A one-dimensional complex ABC with contact forces

The real line holds one particle A of mass 9 and charge −1, one particle B of mass 5 and charge 1 and one particle C of mass 9 and charge 1. H = Σpᵢ²/2mᵢ + Σgᵢⱼδ(xᵢ − xⱼ) over three pairs (ħ = 1), with the charges' products g(AB) = −1, g(AC) = −1 and g(BC) = 1. Is ABC stable, and where is the bottom E of its spectrum?

Decimal bounds, including those on the margin of stability, are rounded outwards (lower ones down, upper ones up). Percentages come from the printed bounds.

A pair of reduced mass μ has the cusp exp(−κ|x|), with κ = −μg: κ(AB) = 1 × 45/14 = 45/14, κ(AC) = 1 × 9/2 = 9/2 and κ(BC) = −1 × 45/14 = −45/14. So AB is bound at −½ × 45/14 × 1 = −45/28 and AC is bound at −½ × 9/2 × 1 = −9/4.

Hall–Post: the internal kinetic energy is the sum of the pairs' relative ones with weights (mᵢ + mⱼ)/23, and each weight divides that pair's energy. Dropping the BC repulsion leaves E ≥ −(45/28)/(14/23) − (9/4)/(18/23) = −1081/196 ≥ −5.5154.

Barta: E is at least the least Hψ/ψ of any positive ψ. The product ψ of the three cusps cancels every δ, and decays in each gap at the rate a = Σκ of the pairs spanning it. With vᵢ = −∂ᵢ ln ψ/mᵢ, the three orderings up to reflection have
ordering | a | v | Hψ/ψ = −Σ½mv²
ABC | 54/7, 9/7 | −6/7, 9/7, 1/7 | −162/49 − 405/98 − 9/98 = −369/49
ACB | 54/7, 0 | −6/7, 6/7, 0 | −162/49 − 162/49 = −324/49
BAC | 0, 9/7 | 0, −1/7, 1/7 | −9/98 − 9/98 = −9/49
The least value, in ABC, proves E ≥ −369/49 ≥ −7.5307. The rate between B and AC is 0, so ψ is not normalizable and is no trial state.

The v need not be a gradient. Squaring ∂ᵢ + mᵢvᵢ proves E ≥ −max Σ½mv² whenever the separation speeds of two neighbours, before and after their exchange, add up to at least −2g: 2 for AB, 2 for AC and −2 for BC. The optimum rounds to this, with v reversed and negated in mirror images.
ordering | v | Σ½mv²
ABC | −0.51, 0.92, 0 | 3.28645
ACB | −0.61, 0.6, 0 | 3.29445
BAC | −0.76, −0.19, 0.6 | 3.22645
In ACB, for instance, AC has 1.21 + 0.79 = 2 with CAB and CB has −0.6 − 0.92 = −1.52 with ABC. Hence E ≥ −3.29445.

For an upper bound, let the rate in a gap depend freely on the two groups that it separates: a = 6.6 for A–BC, 1.5 for B–AC and 3.5 for C–AB.
ordering | probability | v | Σ½mv² | contacts Σga
ABC | 0.1293 | −11/15, 0.62, 7/18 | 4.062 | −6.6 + 3.5 = −3.1
ACB | 0.3017 | −11/15, 17/30, 0.3 | 4.090 | −6.6 + 1.5 = −5.1
BAC | 0.5690 | −0.3, −2/9, 7/18 | 1.128 | −1.5 − 3.5 = −5
The unrounded entries give E ≤ −2.3835, and sums of 3, 8 and 24 such functions give −2.4881, −2.5802 and −2.5967 (0.56 s).

Against E ≤ −2.5967, relative gaps are 112% for Hall–Post, 190% for Barta and 26% for the unrounded v, whose bound is −3.2680 (50 ms). Dropping the BC repulsion lowers that to −4.042. Uncertified, the optimum's multipliers (and the trial state) give probability 0.352 (0.500) to BAC, 0.356 (0.336) to ACB and 0.292 (0.164) to ABC, while ⟨δ⟩ is 2.68 (2.00) for AB, 3.86 (3.91) for AC and under 0.01 (0.72) for BC.

Thresholds are −9/4 for B + AC, −45/28 for C + AB and 0 for A + BC. So ABC is stable, by at least 0.3467 and at most 1.0180, against B + AC.